The order of the low levels of LiHeH⁴⁺ (line with spacings R and 3R/2, R = 1.25 bohr)

Two electrons move in the continuum around fixed nuclei: Li, H and He lie on a line in that order, with spacings R and 3R/2, where R = 1.25. In atomic units Ĥ = h₁ + h₂ + 1/r₁₂, with h = −∇²/2 − 3/r_Li − 1/r_H − 2/r_He. Energies omit the nuclear repulsion, 3/1.25 + 2/1.875 + 6/3.125 ≈ 5.387. The point group is C∞v, of whose rotations about the z axis only multiples of 45° are used to sort the states. Levels are numbered 1¹Σ⁺, 2¹Σ⁺, … in each sector. How much of their order can be proved?

Bounds are rounded outwards (lower ones down, upper ones up). Gaps come from the printed numbers.

The states of h below −1 are counted by the eigenvalues above 1 of its Birman–Schwinger kernel. Expanding that in 1950 Sturmians, with a bound on the rest, shows that eigenvalue number 23 is at most 0.977, so there are only 22: 8×σ + 5×π + 2×δ. Gaussian orbitals |i⟩ approximate those, and 5×σ + 2×π more allow for correlation. Bounds on their residuals prove h ≥ Σ eᵢ|i⟩⟨i| − 1(1 − P), where P projects on all 31. These are the main ones used below, with their radius about the centre of charge, their mean inverse distance from each kind of centre (which shows where they sit) and their e:

orbital | √⟨r²⟩ | ⟨1/r_Li⟩ | ⟨1/r_H⟩ | ⟨1/r_He⟩ | e
1σ | 1.33 | 2.97 | 0.84 | 0.33 | −5.972
2σ | 1.75 | 0.45 | 0.79 | 1.63 | −3.617
3σ | 1.44 | 0.81 | 1.27 | 0.94 | −3.076
1π | 1.76 | 0.79 | 0.70 | 0.37 | −2.407
4σ | 2.5 | 0.81 | 0.50 | 0.28 | −2.088
2π | 2.3 | 0.47 | 0.52 | 0.57 | −1.809
5σ | 2.6 | 0.50 | 0.58 | 0.50 | −1.641

Without repulsion a configuration has its bare energy, the sum of its e. A state with an electron outside P is only known to lie above −5.972 − 1 = −6.972, a ceiling on every bound from these orbitals. Bazley's projection restores part of the repulsion: by Cauchy–Schwarz, 1/r₁₂ is at least the operator that is (Q r₁₂ Q)⁻¹ on a set Q of configurations and 0 elsewhere, so that replacement lowers every level. Here Q holds all 961 products, and the true Ĥ in the same space gives upper bounds (19 s). Each gap is relative to the level's distance below the one-electron ion at −5.963.

level | leading configuration (uncertified) | its bare energy | lower | upper | gap
1¹Σ⁺ | (1σ)² 96% | −5.972 − 5.972 = −11.944 | −10.383 | −10.222 | 3.8%
1³Σ⁺ | 1σ 2σ 96% | −5.972 − 3.617 = −9.589 | −9.205 | −9.187 | 0.56%
2¹Σ⁺ | 1σ 2σ 93% | −5.972 − 3.617 = −9.589 | −9.195 | −9.174 | 0.65%
2³Σ⁺ | 1σ 3σ 94% | −5.972 − 3.076 = −9.048 | −8.406 | −8.381 | 1.0%
3¹Σ⁺ | 1σ 3σ 88% | −5.972 − 3.076 = −9.048 | −8.287 | −8.223 | 2.8%
1³Π | 1σ 1π 89% | −5.972 − 2.407 = −8.379 | −7.748 | −7.726 | 1.2%
1¹Π | 1σ 1π 80% | −5.972 − 2.407 = −8.379 | −7.711 | −7.681 | 1.7%
3³Σ⁺ | 1σ 4σ 90% | −5.972 − 2.088 = −8.060 | −7.476 | −7.454 | 1.5%
4¹Σ⁺ | 1σ 4σ 75% | −5.972 − 2.088 = −8.060 | −7.426 | −7.389 | 2.6%
2³Π | 1σ 2π 84% | −5.972 − 1.809 = −7.781 | −7.351 | −7.328 | 1.7%
2¹Π | 1σ 2π 75% | −5.972 − 1.809 = −7.781 | −7.325 | −7.290 | 2.6%
4³Σ⁺ | 1σ 5σ 55% | −5.972 − 1.641 = −7.613 | −7.249 | −7.226 | 1.8%
5¹Σ⁺ | 1σ 5σ 46% | −5.972 − 1.641 = −7.613 | −7.237 | −7.205 | 2.6%

The same calculation puts every other level at −7.103 or above, so exactly 5·1 + 2·2 + 4·3 + 2·6 = 33 states lie lower, counting each level's spin and spatial degeneracy. The proved order is 1¹Σ⁺ < {1³Σ⁺, 2¹Σ⁺} < 2³Σ⁺ < 3¹Σ⁺ < 1³Π < 1¹Π < 3³Σ⁺ < 4¹Σ⁺ < 2³Π < 2¹Π < {4³Σ⁺, 5¹Σ⁺}, with overlapping enclosures in braces.

Separate Temple–Lehmann bounds with correlated Gaussians narrow 1¹Σ⁺ to [−10.2348051, −10.2347877], 1³Σ⁺ to [−9.1882385, −9.1881688], 2¹Σ⁺ to [−9.175183, −9.175083], 3¹Σ⁺ to [−8.23224, −8.23187] and 1³Π to [−7.729840, −7.728887]. That sharpens the order to 1¹Σ⁺ < 1³Σ⁺ < 2¹Σ⁺ < 2³Σ⁺ < 3¹Σ⁺ < 1³Π < 1¹Π < 3³Σ⁺ < 4¹Σ⁺ < 2³Π < 2¹Π < {4³Σ⁺, 5¹Σ⁺}.

Where one configuration makes up at least half of both a triplet and a singlet of the same symmetry, the best of these enclosures test Hund's rule. The means are those of the pure configuration in each spin:

configuration | levels | ⟨r₁₂⟩ | ⟨1/r₁₂⟩ | singlet − triplet | lower level
1σ 2σ | 1³Σ⁺, 2¹Σ⁺ | 2.72, 2.70 | 0.419, 0.455 | [0.0129858, 0.0131555] | triplet
1σ 3σ | 2³Σ⁺, 3¹Σ⁺ | 1.96, 1.86 | 0.655, 0.822 | [0.14876, 0.17413] | triplet
1σ 1π | 1³Π, 1¹Π | 1.68, 1.58 | 0.714, 0.831 | [0.017887, 0.048840] | triplet
1σ 4σ | 3³Σ⁺, 4¹Σ⁺ | 1.85, 1.80 | 0.644, 0.776 | [0.028, 0.087] | triplet
1σ 2π | 2³Π, 2¹Π | 2.75, 2.73 | 0.447, 0.480 | [0.003, 0.061] | triplet